The order of the low levels of He₂H³⁺ (triangle with sides R and 3R/2 at 60°, R = 1.25 bohr)

Two electrons move in the continuum around fixed nuclei: He(1) is a distance R from H and He(2) is 3R/2 from it, at an angle of 60°, where R = 1.25. In atomic units Ĥ = h₁ + h₂ + 1/r₁₂, with h = −∇²/2 − 2/r_He(1) − 1/r_H − 2/r_He(2). Energies omit the nuclear repulsion, 2/1.25 + 4/1.6536 + 2/1.875 ≈ 5.086. The point group is Cs, with He(1) at (0.75, 0, 0), H at (0.13, −1.08, 0) and He(2) at (−0.81, 0.54, 0). Levels are numbered 1¹A′, 2¹A′, … in each sector. How much of their order can be proved?

Bounds are rounded outwards (lower ones down, upper ones up). Gaps come from the printed numbers.

The states of h below −0.61 are counted by the eigenvalues above 1 of its Birman–Schwinger kernel. Expanding that in 1950 Sturmians, with a bound on the rest, shows that eigenvalue number 30 is at most 0.962, so there are only 29: 19×a′ + 10×a″. Gaussian orbitals |i⟩ approximate those, and 8×a′ + 3×a″ more allow for correlation. Bounds on their residuals prove h ≥ Σ eᵢ|i⟩⟨i| − 0.61(1 − P), where P projects on all 40. These are the main ones used below, with their radius about the centre of charge, their mean inverse distance from each kind of centre (which shows where they sit) and their e:

orbital | √⟨r²⟩ | ⟨1/r_He(1)⟩ | ⟨1/r_H⟩ | ⟨1/r_He(2)⟩ | e
1a′ | 1.01 | 1.58 | 0.82 | 1.04 | −4.226
2a′ | 1.23 | 1.12 | 0.64 | 1.68 | −3.451
3a′ | 1.50 | 0.86 | 1.23 | 0.59 | −2.440
1a″ | 1.68 | 0.70 | 0.60 | 0.63 | −2.060
4a′ | 2.3 | 0.64 | 0.53 | 0.51 | −1.702

Without repulsion a configuration has its bare energy, the sum of its e. A state with an electron outside P is only known to lie above −4.226 − 0.61 = −4.836, a ceiling on every bound from these orbitals. Bazley's projection restores part of the repulsion: by Cauchy–Schwarz, 1/r₁₂ is at least the operator that is (Q r₁₂ Q)⁻¹ on a set Q of configurations and 0 elsewhere, so that replacement lowers every level. Here Q holds all 1600 products, and the true Ĥ in the same space gives upper bounds (32 s). Each gap is relative to the level's distance below the one-electron ion at −4.225.

level | leading configuration (uncertified) | its bare energy | lower | upper | gap
1¹A′ | (1a′)² 93% | −4.226 − 4.226 = −8.452 | −7.561 | −7.524 | 1.1%
1³A′ | 1a′ 2a′ over 99% | −4.226 − 3.451 = −7.677 | −7.082 | −7.071 | 0.39%
2¹A′ | 1a′ 2a′ 89% | −4.226 − 3.451 = −7.677 | −6.643 | −6.569 | 3.2%
2³A′ | 1a′ 3a′ 98% | −4.226 − 2.440 = −6.666 | −6.068 | −6.056 | 0.66%
3¹A′ | (2a′)² 50% | −3.451 − 3.451 = −6.902 | −6.014 | −5.960 | 3.1%
4¹A′ | 1a′ 3a′ 54% | −4.226 − 2.440 = −6.666 | −5.909 | −5.854 | 3.4%
1³A″ | 1a′ 1a″ 97% | −4.226 − 2.060 = −6.286 | −5.720 | −5.708 | 0.81%
1¹A″ | 1a′ 1a″ 94% | −4.226 − 2.060 = −6.286 | −5.638 | −5.613 | 1.8%
3³A′ | 1a′ 4a′ 93% | −4.226 − 1.702 = −5.928 | −5.463 | −5.454 | 0.73%
5¹A′ | 1a′ 4a′ 79% | −4.226 − 1.702 = −5.928 | −5.414 | −5.392 | 1.9%

The same calculation puts every other level at −5.356 or above, so exactly 6·1 + 4·3 = 18 states lie lower, counting each level's spin and spatial degeneracy. The proved order is 1¹A′ < 1³A′ < 2¹A′ < 2³A′ < 3¹A′ < 4¹A′ < 1³A″ < 1¹A″ < 3³A′ < 5¹A′. Repulsion puts 2³A′ below 3¹A′, although 1a′ 3a′ starts 0.236 above (2a′)².

Separate Temple–Lehmann bounds with correlated Gaussians narrow 1¹A′ to [−7.528194, −7.528073], 1³A′ to [−7.0723538, −7.0722875] and 1³A″ to [−5.710801, −5.709877].

Where one configuration makes up at least half of both a triplet and a singlet of the same symmetry, the best of these enclosures test Hund's rule. The means are those of the pure configuration in each spin:

configuration | levels | ⟨r₁₂⟩ | ⟨1/r₁₂⟩ | singlet − triplet | lower level
1a′ 2a′ | 1³A′, 2¹A′ | 1.81, 1.13 | 0.616, 1.22 | [0.4292875, 0.5033538] | triplet
1a′ 3a′ | 2³A′, 4¹A′ | 1.82, 1.55 | 0.632, 0.852 | [0.147, 0.214] | triplet
1a′ 1a″ | 1³A″, 1¹A″ | 1.92, 1.71 | 0.605, 0.749 | [0.071877, 0.097801] | triplet
1a′ 4a′ | 3³A′, 5¹A′ | 2.31, 2.24 | 0.509, 0.623 | [0.040, 0.071] | triplet